How few T2′ squares a good lower bound needs

Example 1: the cyanate ion, in 6-31+G

The cyanate ion (CNO⁻, SMILES N#C[O-]). Its nuclei are fixed at these points, in Å:
N 0 0 −1.241
C 0 0 −0.073
O 0 0 1.14
We keep 16 electrons in 36 localized RHF/6-31+G orbitals, and freeze 6 core electrons. Filled in Hartree–Fock: 1 = sp(N), 2 = σ(N–C), 3 = πx(N–C), 4 = πy(N–C), 5 = σ(C–O), 6 = sp(O), 7 = px(O), 8 = py(O). Empty: 9 = σ*(N–C), 10 = πx*(N–C), 11 = πy*(N–C), 12 = σ*(C–O). Outer (empty, and beyond the valence shells): 13–20 = s, s′, px, py, pz, px′, py′, pz′ on N; 21–28 = s, s′, px, py, pz, px′, py′, pz′ on C; 29–36 = s, s′, px, py, pz, px′, py′, pz′ on O.

H is the Hamiltonian in these orbitals, defined by its integrals rounded to doubles, and E₀ is its lowest singlet energy, in this finite basis and not the continuum. Energies are in millihartree, measured from the Hartree–Fock energy, rounded to −167.12857 hartree. Hartree–Fock means the solution that our iterations reach, which need not be the lowest. Bounds are proved, rounding errors included, and other numbers are only computed. The bounds are rounded outwards, and the windows between them come from the printed numbers, as do percentages. A solve can stop short of its optimum, usually by under 0.1 millihartree, so two solves of the same program can differ slightly.

A lower bound L comes from a semidefinite program that writes H − L as a sum of squares, plus terms that vanish at this electron number and spin. The P, Q and G conditions supply the squares O†O in which O is a sum of terms a_p a_q (P), of terms a†_p a†_q (Q), or of terms a†_p a_q and a constant (G). The T2′ condition supplies (C + u)†(C + u) + (C + v)(C + v)†, whose three-body parts cancel. Here C is a sum of cubic terms a†_p a_q a_r, and u and v are sums of single annihilators. We use the doublet part of T2′, in which C has spin ½ and is a sum of terms E_pq a_r, where E_pq = a†_p↑ a_q↑ + a†_p↓ a_q↓. The dual program minimizes the energy over one- and two-electron density matrices that give the vanishing terms a zero mean and no allowed square a negative one. No real state need have these relaxed density matrices. A square's mean is a quadratic form in its coefficients, so each condition says that this form's matrix has no negative eigenvalue. To write it, we normal-order the terms with respect to Hartree–Fock, and count distinct products of spin-orbital operators as orthonormal.

An upper bound comes from a trial state, for which we try two or more choices of orbitals and starting point, suggested by a rough solve with T2′, and keep the most promising. Apart from the bound, we compute the state's second-order perturbation correction, from a random sample of its terms if there are too many to sum.

A selected-CI trial state of about 2 million determinants in localized orbitals gives E₀ ≤ −342.9, and second-order perturbation theory would lower its energy by 3.7. P, Q and G give E₀ ≥ −438.1, so the window between the bounds is 95.2 wide.

With T2′ in full, E₀ ≥ −350.1, a window of 7.2. The certificate isn't unique, since a conserved quantity such as N̂ times an annihilator can be moved between C and u and v. We move all of those out of C, which makes its coefficients traceless. We count a doublet of squares as one, and call the sum of its squared coefficients its weight. The certificate then has 40 orthogonal T2′ squares that weigh over 1 millihartree, and their weights are 4800, 3300, 2900, 2700, 2700, 2600, 2300, 2100, 2100, 2100, 1900, 1800, 1700, 1700, 1500, 1100, 1000, 1000, 1000, 980, 740, 740, 600, 550, 540, 470, 450, 440, 420, 250, 220, 210, 160, 140, 120, 74, 65, 54, 44 and 24. That count can be set by how many squares our solver starts with (one for each orbital and four more), and need not be what the optimum requires.

A solver that stores the squares themselves pays for each one, so we now limit their number, and leave P, Q and G unlimited. The problem is no longer convex, so these bounds are proved but may not be the best at each rank. Each new square starts from a lowest eigenvector of the whole T2′ matrix at the present relaxed density matrices, and then all the squares are optimized again. We try the ranks 1 to 6, 8, 10 and 13, and stop early if we have 98.5% of the gain of T2′ in full. Eigenvalues are in thousandths. We rotate the squares among themselves so that their u and v are concentrated on few orbitals, and show their largest coefficients, in √hartree, for annihilators of spin up and with the doublet's whole weight. We show them up to rank 6, and at the last rank. E(p,q) is E_pq.

Rank 1. The lowest eigenvalues beforehand are −40.3, −40.3, −35.4, −34.7 and −34.7.
Square 1 weighs 6500: v = 0.10 a4 + 0.07 a8 + …, u = 0.24 a11 + …, C = −0.37 E(1,1) a1 − 0.29 E(2,1) a1 + 0.24 E(2,2) a2 + …
This gives E₀ ≥ −414.9, a window of 72.0, and gains 23.2.

Rank 2. The lowest eigenvalues beforehand are −24.6, −23.8, −22.8, −22.2 and −21.1.
Square 1 weighs 8300: v = 0.05 a4 + 0.05 a8 + 0.04 a1 + …, u = 0.17 a11 + 0.05 a9 + …, C = −0.44 E(1,1) a1 − 0.33 E(2,1) a1 + 0.30 E(9,9) a2 + …
Square 2 weighs 3500 and is led by σ(C–O): v = 1.05 a5 + …, u = −0.86 a12 − 0.32 a9 + 0.27 a29 + …, C = −0.10 E(6,6) a6 + 0.09 E(29,6) a36 + 0.08 E(12,5) a21 + …
This gives E₀ ≥ −396.8, a window of 53.9, and gains 18.1.

Rank 3. The lowest eigenvalues beforehand are −21.8, −20.1, −19.4, −18.6 and −17.0.
Square 1 weighs 7900: v = 0.05 a1 + 0.05 a8 + …, u = 0.18 a11 − 0.12 a10 + 0.05 a9 + …, C = −0.44 E(1,1) a1 − 0.26 E(2,1) a1 − 0.25 E(9,9) a9 + …
Square 2 weighs 3500 and is led by σ(C–O): v = 1.11 a5 + …, u = −0.87 a12 − 0.26 a9 + 0.26 a29 + 0.24 a21 + …, C = 0.09 E(29,6) a36 − 0.08 E(6,6) a6 + 0.08 E(12,5) a21 + …
Square 3 weighs 3500 and is led by σ(N–C): v = 1.01 a2 + …, u = 0.35 a9 − 0.35 a11 − 0.32 a10 + …, C = 0.11 E(9,2) a20 − 0.10 E(9,2) a21 + 0.10 E(13,1) a17 + …
This gives E₀ ≥ −385.8, a window of 42.9, and gains 11.0.

Rank 4. The lowest eigenvalues beforehand are −16.9, −16.4, −15.2, −12.4 and −11.7.
Square 1 weighs 8100: v = −0.05 a1 + 0.03 a4 + …, u = 0.07 a10 + 0.03 a29 + 0.03 a15 + …, C = 0.43 E(1,1) a1 + 0.25 E(9,9) a9 − 0.23 E(9,9) a2 + …
Square 2 weighs 3600 and is led by σ(C–O): v = 1.12 a5 + …, u = −0.89 a12 − 0.32 a9 + 0.28 a29 + 0.26 a21 + …, C = 0.09 E(29,6) a36 − 0.08 E(6,6) a6 − 0.07 E(36,35) a8 + …
Square 3 weighs 3300 and is led by σ(N–C): v = 1.07 a2 + …, u = 0.56 a9 − 0.42 a10 + …, C = 0.10 E(9,2) a20 − 0.09 E(14,9) a9 − 0.09 E(1,1) a1 + …
Square 4 weighs 2200 and is led by πy*(N–C): v = 0.47 a4 + 0.27 a8 + …, u = 0.55 a11 + …, C = 0.09 E(4,3) a10 − 0.09 E(24,3) a23 + 0.08 E(8,7) a10 + …
This gives E₀ ≥ −377.8, a window of 34.9, and gains 8.0.

Rank 5. The lowest eigenvalues beforehand are −12.9, −11.6, −9.4, −8.9 and −7.8.
Square 1 weighs 7800: v = 0.06 a1 − 0.03 a4 + 0.02 a3 + …, u = −0.02 a21 + …, C = −0.43 E(1,1) a1 − 0.27 E(17,17) a1 + 0.21 E(13,1) a17 + …
Square 2 weighs 3500 and is led by σ(C–O): v = 1.13 a5 + …, u = −0.90 a12 − 0.30 a9 + 0.29 a29 + 0.25 a21 + …, C = 0.09 E(29,6) a36 − 0.08 E(6,6) a6 − 0.08 E(36,35) a8 + …
Square 3 weighs 3400 and is led by σ(N–C): v = 1.10 a2 + …, u = 1.09 a9 + …, C = −0.08 E(1,1) a1 − 0.06 E(9,9) a2 − 0.06 E(14,9) a9 + …
Square 4 weighs 2300 and is led by πx*(N–C): v = 0.48 a3 + 0.23 a7 − 0.22 a2 + …, u = 0.58 a10 + 0.22 a9 + …, C = −0.09 E(13,1) a17 + 0.08 E(1,1) a1 − 0.07 E(9,2) a14 + …
Square 5 weighs 2200 and is led by πy*(N–C): v = 0.51 a4 + 0.25 a8 − 0.19 a2 + …, u = 0.59 a11 + 0.18 a9 + …, C = 0.07 E(17,16) a1 − 0.07 E(24,4) a24 − 0.07 E(21,4) a21 + …
This gives E₀ ≥ −370.8, a window of 27.9, and gains 7.0.

Rank 6. The lowest eigenvalues beforehand are −6.8, −6.1, −6.0, −5.4 and −5.2.
Square 1 weighs 8400: v = 0.06 a1 + 0.03 a3 + …, u = −0.03 a10 + 0.02 a17 − 0.02 a21 + …, C = −0.44 E(1,1) a1 − 0.26 E(17,17) a1 + 0.24 E(13,1) a17 + …
Square 2 weighs 3500: v = 0.44 a8 + 0.22 a7 + …, u = 0.13 a25 + 0.10 a29 + 0.09 a24 + …, C = 0.17 E(6,6) a6 + 0.12 E(6,8) a6 − 0.11 E(35,7) a34 + …
Square 3 weighs 3400 and is led by σ(N–C): v = 1.13 a2 + …, u = 1.08 a9 − 0.24 a17 + …, C = −0.07 E(1,1) a1 − 0.06 E(9,9) a2 − 0.04 E(17,17) a17 + …
Square 4 weighs 3400 and is led by σ(C–O): v = 1.14 a5 + …, u = −0.86 a12 − 0.31 a9 + 0.29 a29 + 0.28 a21 + …, C = −0.09 E(6,6) a6 − 0.08 E(36,34) a7 − 0.08 E(36,30) a6 + …
Square 5 weighs 2600 and is led by πx(N–C): v = 0.54 a3 + 0.24 a7 + …, u = 0.52 a10 + 0.17 a23 − 0.16 a15 + …, C = 0.09 E(1,1) a1 − 0.07 E(6,6) a15 − 0.07 E(9,2) a14 + …
Square 6 weighs 2300 and is led by πy(N–C): v = 0.56 a4 − 0.22 a2 + 0.22 a8 + …, u = 0.50 a11 + 0.26 a9 + …, C = 0.10 E(13,1) a14 − 0.07 E(16,11) a16 + 0.07 E(9,9) a16 + …
This gives E₀ ≥ −367.8, a window of 24.9, and gains 3.0.

Rank 8. The lowest eigenvalues beforehand are −5.8, −5.3, −5.0, −4.4 and −3.7.
This gives E₀ ≥ −362.5, a window of 19.6, and gains 5.3.

Rank 10. The lowest eigenvalues beforehand are −3.5, −3.2, −2.8, −2.3 and −2.2.
This gives E₀ ≥ −358.0, a window of 15.1, and gains 4.5.

Rank 13. The lowest eigenvalues beforehand are −3.0, −1.8, −1.7, −1.7 and −1.6.
Square 1 weighs 4200 and is led by outer s(O): v = 0.93 a6 + 0.65 a5 + …, u = 1.17 a29 − 0.98 a30 + …, C = −0.11 E(6,6) a6 − 0.07 E(33,33) a6 − 0.06 E(36,36) a6 + …
Square 2 weighs 4100: v = 0.20 a1 + 0.07 a3 + 0.07 a7 − 0.06 a4 + …, u = −0.07 a21 + …, C = −0.18 E(9,2) a21 + 0.17 E(9,2) a20 + 0.16 E(9,2) a14 + …
Square 3 weighs 3700 and is led by σ(C–O): v = 1.10 a5 + …, u = 1.09 a36 − 0.74 a33 + 0.28 a29 + 0.25 a21 + …, C = −0.07 E(5,5) a5 + 0.07 E(6,6) a12 − 0.07 E(12,12) a5 + …
Square 4 weighs 3300 and is led by σ(N–C): v = 1.15 a2 + 0.47 a1 + …, u = −0.83 a17 + 0.56 a20 + 0.32 a9 + …, C = −0.06 E(1,1) a1 − 0.04 E(16,16) a1 + 0.04 E(9,9) a13 + …
Square 5 weighs 2900 and is led by outer py′(O): v = −0.65 a8 − 0.23 a4 + …, u = 1.02 a35 − 0.79 a32 − 0.27 a24 + …, C = 0.10 E(6,6) a8 + 0.09 E(8,8) a8 + 0.07 E(7,7) a8 + …
Square 6 weighs 2800 and is led by outer px′(O): v = −0.59 a7 + …, u = 1.04 a34 − 0.80 a31 − 0.27 a23 + …, C = 0.09 E(6,6) a7 + 0.08 E(7,7) a7 + 0.07 E(8,8) a7 + …
Square 7 weighs 2700 and is led by σ*(N–C): v = −0.44 a1 + 0.36 a2 + …, u = 1.17 a9 + 0.33 a12 + …, C = −0.07 E(9,2) a21 − 0.06 E(17,17) a17 + 0.06 E(2,2) a9 + …
Square 8 weighs 2200 and is led by outer py(N): v = 0.59 a4 + …, u = 0.88 a16 − 0.52 a19 + 0.35 a24 − 0.19 a11 + …, C = −0.08 E(1,1) a11 + 0.07 E(16,1) a14 − 0.07 E(4,11) a11 + …
Square 9 weighs 2200 and is led by outer px(N): v = 0.61 a3 + …, u = 0.88 a15 − 0.52 a18 + 0.37 a23 − 0.20 a10 + …, C = −0.08 E(1,1) a10 − 0.07 E(3,10) a10 + 0.06 E(15,1) a14 + …
Square 10 weighs 2200 and is led by outer s(N): v = 0.30 a1 + …, u = 0.83 a13 − 0.81 a14 − 0.24 a25 − 0.20 a17 + …, C = −0.10 E(1,1) a1 − 0.07 E(17,17) a1 + 0.04 E(14,1) a13 + …
Square 11 weighs 2000 and is led by σ*(C–O): v = −0.28 a5 + 0.23 a6 + …, u = 0.94 a12 − 0.35 a21 − 0.26 a33 + …, C = 0.08 E(5,5) a12 + 0.07 E(6,6) a6 + 0.05 E(12,12) a12 + …
Square 12 weighs 1500 and is led by πx*(N–C): v = 0.15 a7 + 0.15 a3 + …, u = 0.52 a10 + 0.37 a23 − 0.15 a26 + …, C = 0.07 E(1,1) a3 + 0.07 E(6,6) a7 − 0.06 E(21,3) a21 + …
Square 13 weighs 1400 and is led by πy*(N–C): v = 0.16 a4 + 0.14 a1 + …, u = 0.52 a11 + 0.35 a24 − 0.14 a27 + …, C = 0.07 E(6,6) a8 + 0.06 E(1,1) a4 + 0.06 E(24,11) a11 + …
This gives E₀ ≥ −354.0, a window of 11.1, and gains 4.0.

Of the 88.0 that T2′ can gain, rank 1 gets 26%, rank 5 gets 76% and rank 10 gets 91%.

Example 2: fulminic acid, in 6-31G

The definitions and methods carry over from above, with every symbol now referring to this example.

Fulminic acid (CHNO, SMILES C#[N+][O-]). Its nuclei are fixed at these points, in Å:
C 0 0 1.167
N 0 0 0.014
O 0 0 −1.164
H 0 0 2.209
We keep 16 electrons in 26 localized RHF/6-31G orbitals, and freeze 6 core electrons. Filled in Hartree–Fock: 1 = σ(C–N), 2 = πx(C–N), 3 = πy(C–N), 4 = σ(C–H), 5 = σ(N–O), 6 = s(O), 7 = px(O), 8 = py(O). Empty: 9 = σ*(C–N), 10 = πx*(C–N–O), 11 = πy*(C–N–O), 12 = σ*(C–H), 13 = σ*(N–O). Outer (empty, and beyond the valence shells): 14–17 = s, px, py, pz on C; 18–21 = s, px, py, pz on N; 22–25 = s, px, py, pz on O; 26 = s on H.

Energies are in millihartree, measured from the Hartree–Fock energy, rounded to −167.53621 hartree.

A selected-CI trial state of about 1 million determinants in localized orbitals gives E₀ ≤ −359.1, and second-order perturbation theory would lower its energy by 2.3. P, Q and G give E₀ ≥ −452.6, so the window between the bounds is 93.5 wide.

With T2′ in full, E₀ ≥ −365.2, a window of 6.1. The certificate then has 29 orthogonal T2′ squares that weigh over 1 millihartree, and their weights are 4300, 3400, 2900, 2500, 2300, 2300, 2300, 2200, 2000, 2000, 1800, 1600, 1500, 1400, 1400, 1400, 950, 750, 700, 700, 500, 420, 420, 380, 380, 290, 42, 11 and 4.8.

Rank 1. The lowest eigenvalues beforehand are −34.5, −34.5, −30.1, −30.1 and −29.3.
Square 1 weighs 7900: u = 0.10 a11 + 0.04 a13 − 0.04 a9 + 0.04 a25 + 0.04 a18 + …, C = 0.62 E(4,4) a4 − 0.34 E(5,5) a5 − 0.26 E(13,5) a13 + …
This gives E₀ ≥ −428.1, a window of 69.0, and gains 24.5.

Rank 2. The lowest eigenvalues beforehand are −23.7, −22.4, −22.1, −21.8 and −20.3.
Square 1 weighs 7900: u = 0.08 a13 + 0.07 a11 + 0.07 a10 − 0.06 a22 − 0.03 a26 + …, C = 0.60 E(4,4) a4 + 0.29 E(5,13) a5 − 0.28 E(5,5) a5 + …
Square 2 weighs 4300 and is led by σ(C–N): v = 1.11 a1 + 0.23 a5 + …, u = 0.65 a9 − 0.24 a13 + …, C = −0.20 E(9,1) a21 − 0.18 E(9,1) a18 − 0.13 E(5,5) a5 + …
This gives E₀ ≥ −412.7, a window of 53.6, and gains 15.4.

Rank 3. The lowest eigenvalues beforehand are −21.4, −19.5, −17.4, −17.0 and −15.1.
Square 1 weighs 8100: u = 0.08 a11 + 0.07 a13 − 0.07 a22 + 0.06 a10 − 0.03 a26 + …, C = 0.61 E(4,4) a4 + 0.31 E(5,13) a5 − 0.30 E(5,5) a5 + …
Square 2 weighs 4100 and is led by σ(C–N): v = 1.15 a1 + …, u = 0.77 a9 + …, C = −0.20 E(9,1) a21 − 0.18 E(9,1) a18 − 0.13 E(5,5) a5 + …
Square 3 weighs 2100 and is led by πy(C–N): v = 0.47 a3 − 0.32 a2 + 0.20 a8 + …, u = −0.35 a10 + 0.28 a11 + …, C = 0.11 E(19,2) a19 − 0.10 E(20,3) a20 − 0.09 E(20,5) a18 + …
This gives E₀ ≥ −404.1, a window of 45.0, and gains 8.6.

Rank 4. The lowest eigenvalues beforehand are −16.8, −15.4, −12.6, −12.0 and −11.3.
Square 1 weighs 7700: v = −0.04 a5 + …, u = 0.12 a13 − 0.08 a22 + 0.04 a25 + 0.03 a11 + …, C = 0.61 E(4,4) a4 + 0.35 E(5,13) a5 + 0.29 E(12,12) a4 + …
Square 2 weighs 3900 and is led by σ(C–N): v = 1.22 a1 + …, u = 1.13 a9 − 0.25 a14 + …, C = −0.10 E(9,1) a18 − 0.08 E(9,1) a21 − 0.08 E(12,4) a21 + …
Square 3 weighs 3100 and is led by πy(C–N): v = 0.64 a3 + 0.22 a8 + …, u = −0.43 a10 + 0.17 a11 + 0.14 a15 + …, C = −0.14 E(9,1) a21 + 0.12 E(5,11) a5 − 0.10 E(20,2) a19 + …
Square 4 weighs 2500 and is led by πx(C–N): v = 0.65 a2 + 0.23 a7 + …, u = 0.43 a11 + 0.19 a10 − 0.15 a16 + …, C = 0.12 E(5,10) a5 − 0.11 E(19,3) a20 − 0.09 E(18,3) a18 + …
This gives E₀ ≥ −395.3, a window of 36.2, and gains 8.8.

Rank 5. The lowest eigenvalues beforehand are −10.0, −9.7, −8.5, −8.3 and −7.7.
Square 1 weighs 7400: v = −0.04 a2 + …, u = 0.10 a11 + 0.04 a25 − 0.04 a22 + 0.04 a10 + …, C = 0.59 E(4,4) a4 + 0.33 E(4,4) a12 + 0.29 E(12,12) a4 + …
Square 2 weighs 3800 and is led by σ(C–N): v = 1.22 a1 + …, u = 1.13 a9 − 0.27 a14 − 0.25 a12 + …, C = −0.07 E(9,9) a1 − 0.07 E(12,4) a21 + 0.07 E(21,9) a9 + …
Square 3 weighs 3300 and is led by σ(N–O): v = 1.21 a5 + …, u = −0.86 a13 + …, C = 0.11 E(22,13) a22 + 0.09 E(25,23) a7 + 0.09 E(25,24) a8 + …
Square 4 weighs 2600 and is led by πy(C–N): v = 0.64 a3 + 0.27 a8 + …, u = −0.50 a10 + 0.19 a15 + …, C = −0.16 E(9,1) a21 + 0.12 E(18,2) a18 − 0.11 E(23,6) a22 + …
Square 5 weighs 2400 and is led by πx(C–N): v = 0.65 a2 + 0.28 a7 + …, u = 0.48 a11 − 0.20 a16 + …, C = −0.11 E(9,1) a21 − 0.11 E(18,3) a18 + 0.11 E(24,6) a22 + …
This gives E₀ ≥ −386.5, a window of 27.4, and gains 8.8.

Rank 6. The lowest eigenvalues beforehand are −6.7, −6.6, −6.2, −5.6 and −5.5.
Square 1 weighs 7400: v = −0.03 a8 + …, u = 0.13 a11 − 0.04 a26 + 0.03 a25 − 0.03 a22 + …, C = 0.65 E(4,4) a4 + 0.29 E(4,4) a12 + 0.28 E(12,12) a4 + …
Square 2 weighs 3800 and is led by σ(C–N): v = 1.26 a1 + …, u = 1.11 a9 − 0.30 a12 − 0.29 a14 + …, C = −0.08 E(12,4) a21 − 0.07 E(18,3) a20 − 0.07 E(9,9) a1 + …
Square 3 weighs 3300 and is led by σ(N–O): v = 1.24 a5 + …, u = −0.82 a13 − 0.25 a9 + …, C = 0.10 E(22,13) a22 + 0.09 E(25,24) a8 + 0.09 E(25,23) a7 + …
Square 4 weighs 2500 and is led by πy(C–N): v = 0.71 a3 + 0.26 a8 + …, u = −0.29 a10 + 0.21 a15 + …, C = −0.16 E(9,1) a21 − 0.13 E(23,6) a22 + 0.11 E(18,2) a18 + …
Square 5 weighs 2400 and is led by πx(C–N): v = 0.71 a2 + 0.26 a7 + …, u = 0.33 a11 − 0.20 a16 + …, C = −0.13 E(9,1) a21 + 0.12 E(24,6) a22 − 0.11 E(19,3) a20 + …
Square 6 weighs 2300: v = 0.33 a7 − 0.23 a8 + …, u = 0.27 a10 − 0.13 a11 − 0.12 a15 + …, C = −0.11 E(23,6) a22 − 0.11 E(6,8) a6 − 0.11 E(6,6) a10 + …
This gives E₀ ≥ −383.8, a window of 24.7, and gains 2.7.

Rank 8. The lowest eigenvalues beforehand are −6.8, −5.5, −4.9, −4.3 and −4.2.
This gives E₀ ≥ −374.5, a window of 15.4, and gains 9.3.

Rank 10. The lowest eigenvalues beforehand are −2.7, −2.5, −2.3, −2.1 and −1.9.
This gives E₀ ≥ −372.0, a window of 12.9, and gains 2.5.

Rank 13. The lowest eigenvalues beforehand are −2.2, −2.1, −1.8, −1.7 and −1.3.
Square 1 weighs 4400 and is led by outer s(O): v = 0.86 a6 + 0.67 a5 + …, u = 1.71 a22 + …, C = −0.09 E(25,25) a6 − 0.08 E(6,6) a6 − 0.06 E(22,22) a6 + …
Square 2 weighs 3500 and is led by outer pz(O): v = 1.11 a5 + …, u = 1.30 a25 + …, C = 0.07 E(23,23) a13 + 0.07 E(7,7) a13 + 0.07 E(8,8) a13 + …
Square 3 weighs 3200 and is led by σ(C–N): v = 1.35 a1 + …, u = −0.55 a12 − 0.42 a13 + 0.41 a14 − 0.37 a26 + …, C = −0.06 E(9,9) a1 − 0.05 E(16,16) a9 − 0.05 E(5,5) a13 + …
Square 4 weighs 3200 and is led by outer s(N): v = 0.49 a5 + 0.39 a4 − 0.39 a6 + …, u = 1.32 a18 − 0.50 a13 + …, C = 0.08 E(26,26) a12 − 0.08 E(17,12) a12 + 0.07 E(26,12) a26 + …
Square 5 weighs 2600 and is led by outer py(N): v = 0.73 a3 + 0.53 a8 + …, u = 1.15 a20 + …, C = −0.07 E(3,11) a11 + 0.07 E(20,20) a11 − 0.06 E(20,20) a3 + …
Square 6 weighs 2500 and is led by σ(C–H): v = 0.96 a4 + 0.22 a6 + …, u = −0.41 a12 − 0.40 a26 + 0.29 a13 + …, C = 0.18 E(26,12) a26 + 0.18 E(26,26) a12 − 0.15 E(17,12) a12 + …
Square 7 weighs 2500 and is led by outer px(N): v = 0.73 a2 + 0.49 a7 + …, u = 1.15 a19 + …, C = −0.08 E(2,10) a10 + 0.07 E(19,19) a10 − 0.06 E(19,19) a2 + …
Square 8 weighs 2400 and is led by σ*(C–N): u = 1.22 a9 + 0.44 a13 − 0.39 a14 − 0.38 a12 + …, C = −0.09 E(17,17) a4 − 0.07 E(17,26) a4 + 0.05 E(1,1) a9 + …
Square 9 weighs 2300 and is led by outer pz(N): v = −0.49 a6 − 0.36 a7 − 0.20 a5 + …, u = 0.92 a21 + 0.44 a14 + …, C = 0.08 E(25,25) a6 + 0.08 E(6,6) a6 − 0.07 E(13,5) a21 + …
Square 10 weighs 2300 and is led by outer py(O): v = 0.31 a8 + …, u = 1.37 a24 + …, C = −0.10 E(24,24) a8 − 0.08 E(8,8) a8 − 0.08 E(6,6) a8 + …
Square 11 weighs 2300 and is led by outer px(O): u = 1.37 a23 + …, C = −0.09 E(23,23) a7 − 0.08 E(7,7) a7 − 0.08 E(6,6) a7 + …
Square 12 weighs 1700 and is led by outer py(C): v = 0.47 a3 − 0.37 a8 + …, u = 0.81 a16 − 0.22 a11 + …, C = −0.11 E(16,16) a11 + 0.10 E(6,6) a11 + 0.08 E(24,24) a11 + …
Square 13 weighs 1600 and is led by outer px(C): v = 0.47 a2 − 0.27 a7 + …, u = 0.80 a15 − 0.21 a13 − 0.21 a10 + …, C = −0.10 E(15,15) a10 + 0.08 E(6,6) a10 − 0.08 E(9,1) a21 + …
This gives E₀ ≥ −367.4, a window of 8.3, and gains 4.6.

Of the 87.4 that T2′ can gain, rank 1 gets 28%, rank 5 gets 76% and rank 10 gets 92%.